Rydberg blockade on a 7×5 array, at detuning Δ = 2

35 atoms sit on a square grid of spacing 1:
  1  2  3  4  5
  6  7  8  9 10
 11 12 13 14 15
 16 17 18 19 20
 21 22 23 24 25
 26 27 28 29 30
 31 32 33 34 35
A radius of 1.2 blockades 58 pairs. No such pair may be doubly excited. In units of half the Rabi frequency, H = −Σ σˣᵢ − Δk on the allowed configurations, where k counts excited atoms and Δ = 2. Bound the lowest energy E₀.

Bounds, including those on Hψ/ψ, ⟨k⟩ and the cliques' levels, are rounded outwards (lower ones down, upper ones up). Widths come from the printed bounds.

Keeping the blockade only inside the cliques {1,2}, {3,8}, {4,5}, {6,7}, {9,10}, {11,12}, {13,18}, {14,15}, {16,17}, {19,24}, {20,25}, {21}, {22,23}, {26,27}, {28,33}, {29,30}, {31,32}, {34,35} enlarges the space, which can only lower the energy. Each clique is then a superatom whose drive grows as √size, with lowest level −(2 + √(4 + 4×2))/2 > −2.733 and −(2 + √(4 + 4×1))/2 > −2.415, so E₀ ≥ −17×2.733 − 2.415 = −48.876. Keeping it inside the larger parts {1…17} and {18…35}, with 2027 and 3059 states, certified diagonalization gives E₀ ≥ −21.740 − 21.756 = −43.496.

Off-diagonal elements are ≤ 0, so E₀ ≥ min Hψ/ψ for any ψ > 0 (Barta). The N(k) configurations with k excitations leave at most F(k) atoms free to be excited. Take ψ = 1.4ᵏ. Then Hψ/ψ (last column) is lowest for an excited set that leaves the most free:
k | N | F | −k/1.4 − 2k − 1.4F ≥
0 | 1 | 35 | −49
1 | 35 | 32 | −47.52
2 | 537 | 29 | −46.03
3 | 4773 | 27 | −45.95
4 | 27,381 | 25 | −45.86
5 | 107,004 | 23 | −45.78
6 | 293,409 | 21 | −45.69
7 | 573,797 | 19 | −45.6
8 | 807,161 | 17 | −45.52
9 | 820,006 | 15 | −45.43
10 | 602,827 | 13 | −45.35
11 | 321,496 | 11 | −45.26
12 | 125,145 | 9 | −45.18
13 | 36,053 | 7 | −45.09
14 | 7895 | 6 | −46.4
15 | 1363 | 4 | −46.32
16 | 188 | 2 | −46.23
17 | 19 | 1 | −47.55
18 | 1 | 0 | −48.86
So this ψ gives E₀ ≥ −49.00. From above, ψ = 3.5ᵏ weights the rows by N×12.25ᵏ, mostly k = 13 (2.6%), k = 14 (6.9%), k = 15 (14.6%), k = 16 (24.7%), k = 17 (30.6%) and k = 18 (19.7%). The unrounded weights give ⟨k⟩ ≥ 16.299, so E₀ ≤ −(2 + 2/3.5)⟨k⟩ ≤ −41.91.

Now let ψ be any function of k. Barta gives E₀ ≥ −45.87 if every ratio r(k) = ψ(k+1)/ψ(k) has F(k)r(k) ≤ 45.87 − 2k − k/r(k−1). Rounding each down:
  r(0) = 45.87/35 → 1.31
  r(1) = (45.87 − 2 − 1/1.31)/32 → 1.347
  r(2) = (45.87 − 4 − 2/1.347)/29 → 1.392
  r(3) = (45.87 − 6 − 3/1.392)/27 → 1.396
  then 1.4, 1.404, 1.409, 1.415, 1.424, 1.436, 1.454, 1.482, 1.53, 1.624, 1.541, 1.534, 1.719, 1.98
and finally 45.87 − 36 − 18/1.98 ≈ 0.78 ≥ 0. This is a tridiagonal eigenproblem with squared off-diagonals (k+1)F(k) = 35, 64, 87, 108, 125, 138, 147, 152, 153, 150, 143, 132, 117, 98, 90, 64, 34, 18. Rayleigh's upper bound replaces F(k) by its mean (k+1)N(k+1)/N(k), giving 35, 61.4, 80.0, 91.8, 97.7, 98.7, 95.8, 90.0, 82.3, 73.5, 64.5, 56.1, 48.7, 42.9, 38.8, 35.3, 29.2, 17.1.

Barta's and Rayleigh's bounds, each optimized separately, with parameters counted after symmetry and widths relative to the 5.96 that driving provably gains below −36:
  ψ(k), from the two tridiagonal eigenvalues (18 parameters): [−45.87, −41.96], 66%
The larger parts do better from below, and narrow that to [−43.496, −41.96], 26%.

Elsewhere ψ(k) gives [−7.59, −7.21] at Δ = −4, [−23.34, −18.48] at Δ = 0 and [−360.90, −360.84] at Δ = 20. For large Δ the ends approach −18Δ − 18/Δ and −18Δ − 17.1/Δ.